Cluster expansion of a lattice gas on the trillium lattice: how to share the energy among clusters

The infinite trillium lattice has sites (2,1,−1), (0,0,0), (−1,2,1), (1,−1,2), repeated with periods (4,0,0), (0,4,0) and (0,0,4), with metric R² = x² + y² + z². Each site has an occupation n = 0 or 1, and H = Σ V nᵢnⱼ + Σ W nᵢnⱼnₖ + Σ Y nᵢnⱼnₖnₗ − Σ μ nᵢ, counting each pair once, with couplings labelled by symmetry class. W acts on every image of the equilateral triangle (−2,1,−1), (0,0,0), (−1,2,1) (1 per site). Y acts on every image of the tetrahedron (2,1,−1), (0,0,0), (4,0,0), (3,2,1) (6 per site).

class | R² | example | pairs per site
1 | 6 | (2,1,−1) to (0,0,0) | 3
2 | 14 | (0,0,0) to (3,2,1) | 6

Bound the ground-state energy per site, E₀, for (V₁, V₂, W, Y, μ) = (4, 1, 1, −1, 21), (8, 1, −3, −1, 4) and (3, 1, −1, 1, 23).

Lower bounds given as decimals are rounded down. Gaps come from the printed bounds.

With spatial averages θ = ⟨n⟩, P = ⟨nᵢnⱼ⟩, T = ⟨nᵢnⱼnₖ⟩ and U = ⟨nᵢnⱼnₖnₗ⟩, the energy per site is E = 3V₁P₁ + 6V₂P₂ + WT + 6YU − μθ. If a cluster's energy ε averages to E over its symmetry images, then E₀ ≥ min ε. Equal shares divide each coefficient by the number of such terms in the cluster. Optimized shares, from a linear program, move weight between terms that are congruent under the lattice's symmetries. Consistent marginals also allow differences of congruent products that are not in H, which average to zero too. Every bound is checked exactly on all states. The clusters need not be nested, and a site's letter also stands for its value.

sites | cluster | terms in θ, P₁, P₂, T, U | states up to symmetry
7 | a (1,−1,−2), b (−2,1,−1), c (2,1,−1), d (0,0,0), e (−1,−2,1), f (−1,2,1), g (1,−1,2) | 7, 9, 6, 3, 6 | 32
9 | a (2,1,−1), b (0,0,0), c (4,0,0), d (3,−2,1), e (−1,2,1), f (3,2,1), g (1,−1,2), k (1,3,2), l (2,1,3) | 9, 13, 14, 2, 6 | 272
11 | a (2,1,−1), b (0,0,0), c (4,0,0), d (0,4,0), e (3,−2,1), f (−1,2,1), g (3,2,1), k (1,−1,2), l (5,−1,2), m (1,3,2), o (2,1,3) | 11, 17, 18, 4, 10 | 1056

The 7-site cluster can be checked by hand. The table below lists its states up to symmetry, with their sums of the terms in θ, P₁, P₂, T, U, and their energies.
For (4, 1, 1, −1, 21), equal shares for (θ, P₁, P₂, T, U) are (−3, 4/3, 1, 1/3, −1), which gives ε₁ ≥ −26/3. Adding (1/3)(a + b + c + e + f + g) − 2d − (2/3)(ac + bf + eg) + (1/3)(ad + bd + cd + de + df + dg), which averages to 0, gives ε₁′ ≥ −8.
For (8, 1, −3, −1, 4), equal shares are (−4/7, 8/3, 1, −1, −1), which gives ε₂ ≥ −8/7. Adding (1/14)(a + b + c + e + f + g) − (3/7)d, which averages to 0, gives ε₂′ ≥ −1.
For (3, 1, −1, 1, 23), equal shares are (−23/7, 1, 1, −1/3, 1), which gives ε₃ ≥ −75/7. Adding (5/21)(ac + bf + eg) − (5/42)(ad + bd + cd + de + df + dg), which averages to 0, gives ε₃′ ≥ −10.

abcdefg | sums of its terms | 3ε₁ | 3ε₁′ | 21ε₂ | 6ε₂′ | 21ε₃ | 42ε₃′
0000000 | 0, 0, 0, 0, 0 | 0 | 0 | 0 | 0 | 0 | 0
0000001 | 1, 0, 0, 0, 0 | −9 | −8 | −12 | −3 | −69 | −138
0000011 | 2, 0, 1, 0, 0 | −15 | −13 | −3 | 0 | −117 | −234
0000101 | 2, 1, 0, 0, 0 | −14 | −14 | 32 | 10 | −117 | −224
0000110 | 2, 0, 0, 0, 0 | −18 | −16 | −24 | −6 | −138 | −276
0000111 | 3, 1, 1, 0, 0 | −20 | −19 | 41 | 13 | −165 | −320
0001000 | 1, 0, 0, 0, 0 | −9 | −15 | −12 | −6 | −69 | −138
0001001 | 2, 1, 0, 0, 0 | −14 | −18 | 32 | 7 | −117 | −239
0001011 | 3, 2, 1, 0, 0 | −16 | −18 | 97 | 26 | −144 | −298
0001101 | 3, 3, 0, 1, 0 | −14 | −18 | 111 | 30 | −151 | −302
0001110 | 3, 2, 0, 0, 0 | −19 | −21 | 76 | 20 | −165 | −340
0001111 | 4, 4, 1, 1, 1 | −19 | −21 | 155 | 43 | −157 | −319
0010011 | 3, 0, 3, 0, 0 | −18 | −15 | 27 | 9 | −144 | −288
0010100 | 2, 0, 0, 0, 0 | −18 | −16 | −24 | −6 | −138 | −276
0010101 | 3, 1, 1, 0, 0 | −20 | −19 | 41 | 13 | −165 | −320
0010110 | 3, 0, 1, 0, 0 | −24 | −21 | −15 | −3 | −186 | −372
0010111 | 4, 1, 3, 0, 0 | −23 | −21 | 71 | 22 | −192 | −374
0011011 | 4, 3, 3, 0, 0 | −15 | −15 | 183 | 51 | −150 | −315
0011100 | 3, 2, 0, 0, 0 | −19 | −21 | 76 | 20 | −165 | −340
0011101 | 4, 4, 1, 1, 0 | −16 | −18 | 176 | 49 | −178 | −361
0011110 | 4, 3, 1, 0, 0 | −21 | −21 | 141 | 39 | −192 | −399
0011111 | 5, 5, 3, 1, 1 | −18 | −18 | 241 | 68 | −163 | −336
0100111 | 4, 2, 2, 0, 0 | −22 | −22 | 106 | 32 | −192 | −364
0101111 | 5, 6, 2, 2, 2 | −19 | −21 | 234 | 66 | −149 | −298
0110101 | 4, 1, 2, 0, 0 | −26 | −24 | 50 | 16 | −213 | −416
0110110 | 4, 1, 2, 0, 0 | −26 | −24 | 50 | 16 | −213 | −416
0110111 | 5, 2, 4, 0, 0 | −25 | −24 | 136 | 41 | −219 | −418
0111101 | 5, 5, 2, 1, 0 | −18 | −18 | 241 | 68 | −205 | −420
0111110 | 5, 5, 2, 1, 2 | −24 | −24 | 199 | 56 | −163 | −336
0111111 | 6, 7, 4, 2, 3 | −21 | −21 | 299 | 85 | −134 | −273
1110111 | 6, 3, 6, 0, 0 | −24 | −24 | 222 | 66 | −225 | −420
1111111 | 7, 9, 6, 3, 6 | −24 | −24 | 357 | 102 | −63 | −126

For (4, 1, 1, −1, 21), take vacancies only where x ≡ 1 mod 4 (4-site cell, space group R32). Its moments (θ, P₁, P₂, T, U) are (3/4, 1/2, 1/2, 1/4, 1/4), so E₀ ≤ −8. The table gives a lowest state of each cluster under equal shares, and its lower bounds. Gaps, in brackets, are relative to the ordering energy (a uniformly random configuration’s energy minus this one’s), −25/4 + 8 = 7/4. Consistent marginals gain nothing over optimized shares on these clusters.

sites | lowest state | equal | optimized
7 | 0110101 | −26/3 (38%) | −8
9 | 101111011 | −9.378 (79%) | −8
11 | 01110001110 | −8.671 (38%) | −8

So E₀ = −8. On 7 sites equal shares pick 0110101, which, averaged over the cluster's symmetries, gives ⟨d⟩ = 0 but ⟨a⟩ = 2/3, although these are congruent.

For (8, 1, −3, −1, 4), take particles only where x ≡ 2 mod 4 (4-site cell, space group R32). Its moments are (1/4, 0, 0, 0, 0), so E₀ ≤ −1. Gaps, in brackets, are relative to the ordering energy, 19/4 + 1 = 23/4. Consistent marginals gain nothing over optimized shares on these clusters.

sites | lowest state | equal | optimized
7 | 0000110 | −8/7 (2.5%) | −1
9 | 000111000 | −4/3 (5.8%) | −1
11 | 00000001110 | −12/11 (1.6%) | −1

So E₀ = −1.

For (3, 1, −1, 1, 23), take vacancies only where z ≡ 0 mod 3 (12-site cell, space group P4₁2₁2). Its moments are (2/3, 1/3, 4/9, 0, 0), so E₀ ≤ −29/3. Gaps, in brackets, are relative to the ordering energy, −15/2 + 29/3 = 13/6. Consistent marginals gain nothing over optimized shares on these clusters.

sites | lowest state | equal | optimized
7 | 1110111 | −75/7 (48%) | −10 (15%)
9 | 001111110 | −10.587 (42%) | −29/3
11 | 11110001111 | −10.355 (32%) | −29/3

So E₀ = −29/3. On 7 sites equal shares pick 1110111, which gives ⟨ad⟩ = 0 but ⟨ac⟩ = 1.

The linear programs for the two largest clusters took 0.1 s on 9 sites and 0.7 s on 11 sites.